Counting the bound states of a hypernuclear Woods–Saxon well

In the continuum in three dimensions, H = −18∇² + V(r), in MeV and fm, with V(r) = −28/(1 + e^((r − 6.25)/0.625)). For E = 0, −10 and −18, limit the number N(ℓ) of levels below E with angular momentum ℓ, and the total Σ(2ℓ + 1)N(ℓ).

Limits and their constants are rounded outwards to the digits shown (lower ones down, upper ones up), before being turned into whole counts. The tables' limits and the percentages come from the printed numbers.

In t = ln r, N(ℓ) counts the levels of −d²/dt² − q below −λ², where λ = ℓ + ½ and q = r²(E − V)/18. At E = 0, q = 14r²/(9(1 + e^(1.6r − 10))), which peaks at r ≈ 5.5. As q ≤ 36.17 ≤ 6.5², only ℓ ≤ 5 can count (Hardy). Each nodal interval needs its own share of ∫q₊^p dt, where q₊ = max(q, 0) (Bargmann for p = 1, otherwise Glaser–Martin–Grosse–Thirring):
∫q₊ dt ≈ 31.381, times 1/2, gives N ≤ 15.70/λ
∫q₊² dt ≈ 703.80, times 3/16, gives N ≤ 132.0/λ³
∫q₊⁴ dt ≈ 599280, times 945/8192, gives N ≤ 69140/λ⁷
∫√q₊ dt ≈ 8.8758, times 2/π, gives N ≤ 5.66, as V is monotonic (Calogero–Cohn)
Solvable wells in t, with y ∝ r^b, give both limits. Morse's c + A(2y − y²) has ⌈(√A − √(λ² − c))/|b| − ½⌉ levels. Pöschl and Teller's c + Ay/(1 + y)² has ⌈(√(A + b²/4) − 2√(λ² − c))/b − ½⌉ levels. A negative count means none. Interval arithmetic proves:
(a) Aimed at ℓ = 4, y = (r/5.5)^(5/2) allows q ≥ −1.66 + 37(2y − y²), so N ≥ ⌈1.933 − 2√(λ² + 1.66)/5⌉.
(b) Aimed at ℓ = 0, y = (r/5.5)² allows q ≥ −0.09 + 25(2y − y²), so N ≥ ⌈2.000 − √(λ² + 0.09)/2⌉.
(c) Aimed at ℓ = 4, y = (r/5.3)⁶ allows q ≤ 11.94 + 100y/(1 + y)², so N ≤ ⌈1.241 − √(λ² − 11.94)/3⌉ for λ² > 11.94.
(d) Aimed at ℓ = 0, y = (r/4.6)³ allows q ≤ 0.21 + 160y/(1 + y)², so N ≤ ⌈3.746 − 2√(λ² − 0.21)/3⌉.
The table has the three integral limits that depend on λ, which are to be rounded down, and the lettered ones, which are to be rounded up. Then come the range that all the limits prove, Calogero and Cohn's included, and the true N from a validated node count.
ℓ | p=1 | p=2 | p=4 | (a) | (b) | (c) | (d) | proved | N
0 | 31.4 | 1060 | 8850000 | 1.38 | 1.70 | none | 3.62 | 2–4 | 3
1 | 10.5 | 39.2 | 4050 | 1.14 | 1.23 | none | 2.80 | 2–3 | 2
2 | 6.28 | 8.45 | 114 | 0.80 | 0.74 | none | 2.11 | 1–3 | 2
3 | 4.49 | 3.08 | 10.8 | 0.44 | 0.24 | 1.06 | 1.44 | 1–2 | 1
4 | 3.49 | 1.45 | 1.86 | 0.06 | −0.26 | 0.29 | 0.77 | 1 | 1
5 | 2.86 | 0.80 | 0.46 | −0.33 | −0.76 | −0.18 | 0.10 | 0 | 0
The total, 35, is bracketed by 2 + 6 + 5 + 7 + 9 = 29 and 4 + 9 + 15 + 14 + 9 = 51. For ℓ ≤ 5, Bargmann alone allows 168, and all the integrals 75. Numerically, as λ rises from ½, N drops at λ ≈ 0.73, 2.62 and 4.83. These have Σλ ≈ 8.18 and Σλ³ ≈ 131.1, which are 52% and 99% of their Lieb–Thirring limits, 15.70 and 132.0.

At E = −10, q = r²(14/(1 + e^(2(0.8r − 5))) − 5)/9, which peaks at r ≈ 5.1 and vanishes at 6.62. As q ≤ 20.47 ≤ 5.5², only ℓ ≤ 4 can count. The integrals are about 16.076, 206.724, 56936 and 5.9736, so N ≤ 8.038/λ, 38.77/λ³, 6568/λ⁷ and 3.81.
(a) Aimed at ℓ = 0, y = (r/5)^(5/2) allows q ≥ 18(2y − y²), so N ≥ ⌈1.197 − 2λ/5⌉.
(b) Aimed at ℓ = 3, y = (r/4.9)⁶ allows q ≤ 6.13 + 60y/(1 + y)², so N ≤ ⌈0.885 − √(λ² − 6.13)/3⌉ for λ² > 6.13.
(c) Aimed at ℓ = 0, y = (r/4.4)³ allows q ≤ 0.15 + 88y/(1 + y)², so N ≤ ⌈8/3 − 2√(λ² − 0.15)/3⌉.
ℓ | p=1 | p=2 | p=4 | (a) | (b) | (c) | proved | N
0 | 16.1 | 311 | 841000 | 0.99 | none | 2.46 | 1–3 | 2
1 | 5.36 | 11.5 | 385 | 0.59 | none | 1.71 | 1–2 | 1
2 | 3.22 | 2.49 | 10.8 | 0.19 | 0.77 | 1.03 | 1 | 1
3 | 2.30 | 0.91 | 1.03 | −0.21 | 0.07 | 0.35 | 0 | 0
4 | 1.79 | 0.43 | 0.18 | −0.61 | −0.36 | −0.32 | 0 | 0
The total, 10, is bracketed by 1 + 3 + 5 = 9 and 3 + 6 + 5 = 14.

At E = −18, q = 14r²/(9(1 + e^(1.6r − 10))) − r², which peaks at r ≈ 4.7 and vanishes at 5.88. As q ≤ 9.62 ≤ 3.5², only ℓ ≤ 2 can count. The integrals are about 7.3852, 44.494, 2703.2 and 4.0240, so N ≤ 3.693/λ, 8.343/λ³, 311.9/λ⁷ and 2.57.
(a) Aimed at ℓ = 0, y = (r/4.3)^(5/2) allows q ≥ 7.5(2y − y²), so N ≥ ⌈0.595 − 2λ/5⌉.
(b) Aimed at ℓ = 2, y = (r/4.5)⁶ allows q ≤ 2.85 + 28.4y/(1 + y)², so N ≤ ⌈0.520 − √(λ² − 2.85)/3⌉ for λ² > 2.85.
(c) Aimed at ℓ = 0, y = (r/4.2)³ allows q ≤ 0.09 + 40y/(1 + y)², so N ≤ ⌈5/3 − 2√(λ² − 0.09)/3⌉.
ℓ | p=1 | p=2 | p=4 | (a) | (b) | (c) | proved | N
0 | 7.39 | 66.8 | 40000 | 0.39 | none | 1.40 | 1–2 | 1
1 | 2.47 | 2.48 | 18.3 | −0.01 | none | 0.69 | 0–1 | 1
2 | 1.48 | 0.54 | 0.52 | −0.41 | −0.09 | 0.02 | 0 | 0
The total, 4, is bracketed by 1 and 2 + 3 = 5.